A spin-1 Coulomb problem with Rashba coupling, in an in-plane Zeeman field

In effective atomic units, H = ½p² + 0.25(S_xp_y − S_yp_x) − 2S_x − 1/r, with spin-1 matrices S. Enclose E, the lowest level with even parity under x → −x combined with 2S_x² − 1, in the 2D continuum.

Bounds are rounded outwards (lower ones down, upper ones up), and each ε up to which W ≥ 0 is proved is rounded down. Gaps and percentages come from the printed numbers.

Without the attraction, H₀ has the lowest band ½p² − √((0.25p_y − 2)² + (0.25p_x)²). At its minimum the spin lies along the field, and the energy is E₀ = −0.25²/2 − 2 = −65/32. Below, a label (m, spin) stands for its normalized projection on the mirror sector, so that m = 0 with +1 has the spinor (|+1⟩ + |−1⟩)/√2.

Absorbing the coupling into a matrix gauge field costs at most (0.0625 + 0.0625)/2, so the diamagnetic inequality gives E ≥ −2 − 0.0625 − 2 = −4.0625. Giving 0.44p² to the attraction puts its lowest level in this sector, n = 1/2, at −2/0.88. Then the band of H₀ − 0.44p² starts at −0.25²/0.24 − 2 = −217/96. Together, E ≥ −4.534. From above, the trial function e^(−λr) with n, m, spin = 1/2, 0, 0 has ⟨H⟩ = 0.5λ² − 2λ, and λ = 2 gives E ≤ −2.

To prove E ≥ ε, show that H − ε has no negative eigenvalue. For a share t of the kinetic energy, write H − ε = [t(p² + λ²)/2 − 1/r] + W. The bracket is diagonal in the Sturmians, which are Coulomb functions with the common exponent λ and ⟨1/r⟩ = 1. Its entries are tλn − 1, with n = radial nodes + |m| + ½, so only the first few are negative. If W ≥ 0, then W ≥ WP(PWP)⁻¹PW for any projector P (Aronszajn), and with P on a few Sturmians that leaves a finite matrix.

Now P takes all Sturmians with n ≤ N. The upper bound is Rayleigh–Ritz's in the same shells, with its own λ, and both are checked in interval arithmetic.
N | functions | λ | t | lower | upper | gap/binding | seconds, given λ
1/2 | 2 | 2 | 0.88 | −4.052 | −4.000 | 0.026 | 0.009
3/2 | 7 | 2 | 0.88 | −4.04076 | −4.03986 | 4.5e-4 | 0.009
5/2 | 15 | 2 | 0.88 | −4.0404713 | −4.040448 | 1.2e-5 | 0.009
9/2 | 40 | 2.5 | 0.62 | −4.040462998 | −4.040462969 | 1.4e-8 | 0.01
The binding energy obeys 2.009212969 ≤ E₀ − E ≤ 2.009212998, and relative gaps use its lower end. The earlier lower bounds fall short of the best upper one by 1.1% (diamagnetic inequality) and 25% (shared kinetic energy).

At N = 5/2 and λ = 2, a small t leaves more Sturmians with tλn < 1, and a large t makes W ≥ 0 fail sooner:
t | 1/(tλ) | W ≥ 0 is proved up to ε = | lower
0.09 | 5.56 | −2.215 | none found
0.2 | 2.50 | −2.440 | −4.04078
0.5 | 1.00 | −3.063 | −4.040498
0.88 | 0.568 | −4.021 | −4.0404713
0.93 | 0.538 | −4.307 | −4.307

The best Ritz function's moments (uncertified), with the first trial's in brackets, are ⟨1/r⟩ ≈ 4.01 (4.00), ⟨r⟩ ≈ 0.499 (0.500), ⟨S_xp_y − S_yp_x⟩ ≈ −0.323 (0) and ⟨S_x⟩ ≈ 0.998 (0). The weights of abs(m) = 0, 1 and 2 are 0.98680, 0.01316 and 3.9e-5.

Other levels, bounded the same way:
sector | level | lower | upper | level − E ≥ | ≤
odd mirror parity | 1 | −2.2807 | −2.2806 | 1.7597 | 1.7599

Varying a factor on the coupling:
factor | E₀ | binding at least | at most
0.3 | −2.003 | 2.0008 | 2.0009
0.7 | −2.015 | 2.0045 | 2.0046
1 | −65/32 | 2.0092 | 2.0093
1.4 | −2.06125 | 2.0179 | 2.0180